⁷¹Ni in the p3/2–f5/2–p1/2–g9/2 shell model with pairing and quadrupole forces, spin 5/2

⁷¹Ni is modelled as 15 neutrons outside an inert ⁵⁶Ni core, in the finite basis of the orbits 1p3/2, 0f5/2, 1p1/2 and 0g9/2 at ε = 0, 0.8, 1.1 and 3.5 MeV. They interact only through pairing of time-reversed states, with G = 0.3 MeV (so that a J = 0 pair in one orbit gains (j + ½)G), and the force −0.05 MeV·(r₁r₂/b²)² P₂(cos θ₁₂) between distinct nucleons, for oscillator orbitals of length b. Bound E, the lowest of the 1,266 levels with spin I = 5/2 and either parity.

Bounds are rounded outwards (lower ones down, upper ones up). Gaps come from the printed numbers, and each set of other percentages is rounded to sum to 100%, counting any unlisted rest.

Some diagonal elements of the interaction V, in MeV:
f5/2–f5/2, J = 0, 2, 4: −1.13, −0.02, 0.12
f5/2–p1/2, J = 2, 3: −0.03, 0.14
f5/2–g9/2, J = 2…7: −0.24, −0.08, 0.06, 0.15, 0.11, −0.13
p1/2–p1/2, J = 0: −0.30
p1/2–g9/2, J = 4, 5: 0, 0
g9/2–g9/2, J = 0, 2, 4, 6, 8: −1.87, −0.24, −0.01, 0.18, 0.07
Between J = 0 pairs in p3/2, f5/2, p1/2, g9/2, V ≈ [−0.80, −0.78, −0.71, −0.95; −0.78, −1.13, −0.76, −1.16; −0.71, −0.76, −0.30, −0.67; −0.95, −1.16, −0.67, −1.87].

Average over all determinants of (p3/2)⁴ (f5/2)⁶ (p1/2)² (g9/2)³. Pair counts times means of the unrounded V are 6·(−0.0325) for p3/2–p3/2, 24·0.0100 for p3/2–f5/2, 8·0.1013 for p3/2–p1/2, 15·(−0.0137) for f5/2–f5/2, 12·0.0700 for f5/2–p1/2, 1·(−0.3000) for p1/2–p1/2 and 3·0.0074 for g9/2–g9/2, with a mean of 0 for the other 36 pairs. With Σε = 17.5, this centroid, taken without regard to spin, is 18.71.

H is the sum over 105 pairs of V + (ε₁ + ε₂)/14, whose lowest eigenvalues are at least −3.491 (J = 0⁺), −0.278 (J = 2⁺), −0.165 (J = 0⁺), −0.093 (J = 1⁺), −0.061 (J = 0⁺) and −0.030 (J = 2⁺). So E ≥ 105·(−3.491) ≥ −366.56. By Sasaki's bound one pair state holds at most (15 − 1)/2 = 7 pairs, so filling the multiplets gives E ≥ 7·(−3.491) + 35·(−0.278) + 7·(−0.165) + 21·(−0.093) + 7·(−0.061) + 28·(−0.030) ≥ −38.55.

Minimizing ⟨H⟩ over two-body density matrices that obey necessary conditions gives a lower bound. Coupled to good angular momentum, the matrix has 65 entries, with ⟨I²⟩ = 35/4 (which fixes the spin only on average). D, Q and G require ⟨O†O⟩ ≥ 0 for O = aa, a†a† and a†a, and T1 and T2 require ⟨O†O + OO†⟩ ≥ 0 for a†a†a† and a†a†a, in blocks labelled by the rank and parity of O. Where a row's optimum clearly violates a block not yet imposed, one is named.
conditions | blocks, largest size | E ≥ | gap | violated eigenvalue | time
D | 13, 6 | −209.69 | 16819% | G(1⁺): −18 | 40 ms
DQ | 26, 6 | −20.42 | 2799% | G(1⁺): −2.5 | 50 ms
DG | 29, 9 | 13.12 | 314% | Q(0⁺): −0.29 | 90 ms
DQG | 42, 9 | 14.39 | 220% | T2(3/2⁺): −0.21 | 0.1 s
+T1 | 63, 16 | 14.42 | 218% | T2(3/2⁺): −0.13 | 0.2 s
+T2 | 88, 50 | 14.81 | 189% | – | 1 s
From above, diagonalization in the better parity sector (5,981 states, 0.8 s) gives 17.36. So 14.81 ≤ E ≤ 17.36 MeV, with the lower bound from the +T2 row, whose own certificate isn't printed. Gaps to that upper bound are shares of 1.35 MeV, the trial state's gain below the centroid.

In the trial state, the DQG certificate's squares make up its gap of 2.97 MeV (G 84%, Q 10%, D 6%). Of its 16 G blocks, these matter most. Listed, from unrounded values, are the lowest eigenvalue at the DQ optimum, the MeV lost if the block is dropped, its squares' value in the trial state, and the main transitions in its leading square.
block | eigenvalue | loss | value | transitions
(1⁺) | −2.48 | 0.45 | 0.65 | 43% f5/2→p3/2, 27% p3/2→f5/2, 16% p3/2→p3/2
(3⁺) | −1.56 | 0.26 | 0.70 | 34% p1/2→f5/2, 22% f5/2→f5/2, 16% f5/2→p3/2
(4⁻) | −1.04 | 0.12 | 0.27 | 41% g9/2→p1/2, 27% g9/2→f5/2, 24% g9/2→p3/2
(3⁻) | −0.74 | 0.10 | 0.26 | 77% g9/2→p3/2, 18% g9/2→f5/2
(2⁻) | −0.66 | 0.069 | 0.27 | 94% g9/2→f5/2, 6% f5/2→g9/2
(5⁻) | −1.04 | 0.036 | 0.09 | 41% g9/2→p1/2, 30% g9/2→f5/2, 21% g9/2→p3/2
(2⁺) | −1.75 | 0.018 | 0.17 | 31% p1/2→p3/2, 21% f5/2→p3/2, 19% p1/2→f5/2
(5⁺) | −1.02 | 0.015 | 0.07 | 99% g9/2→g9/2

The orbits' occupations (uncertified), and the number of pairs in the fullest J = 0 state:
optimum | p3/2 | f5/2 | p1/2 | g9/2 | pairs
DQ | 2.99 | 4.78 | 1.01 | 6.22 | 13.68
DQG | 3.77 | 5.45 | 1.62 | 4.16 | 2.29
+T1 | 3.78 | 5.47 | 1.64 | 4.11 | 2.27
+T2 | 3.80 | 5.52 | 1.75 | 3.92 | 2.15
diagonalization | 3.87 | 4.85 | 1.81 | 4.47 | 1.94

The lowest level of each of these spins, with the same H, has these two lower bounds and upper bound:
I | DQG | +T2 | E ≤
1/2 | 14.26 | 14.62 | 16.77
3/2 | 14.31 | 14.68 | 17.99
5/2 | 14.39 | 14.81 | 17.36
7/2 | 14.49 | 15.00 | 17.94
9/2 | 14.63 | 15.25 | 16.16
11/2 | 14.80 | 15.55 | 18.29
13/2 | 15.01 | 15.92 | 18.24
These figures can't order I = 1/2, 3/2, 5/2, 7/2, 11/2 or 13/2 against I = 9/2. A mixture of the I = 1/2 and 9/2 trial states has the same ⟨I²⟩ as I = 5/2 and an energy of at most 16.57, so no further positivity condition could lift that spin's bound above that energy.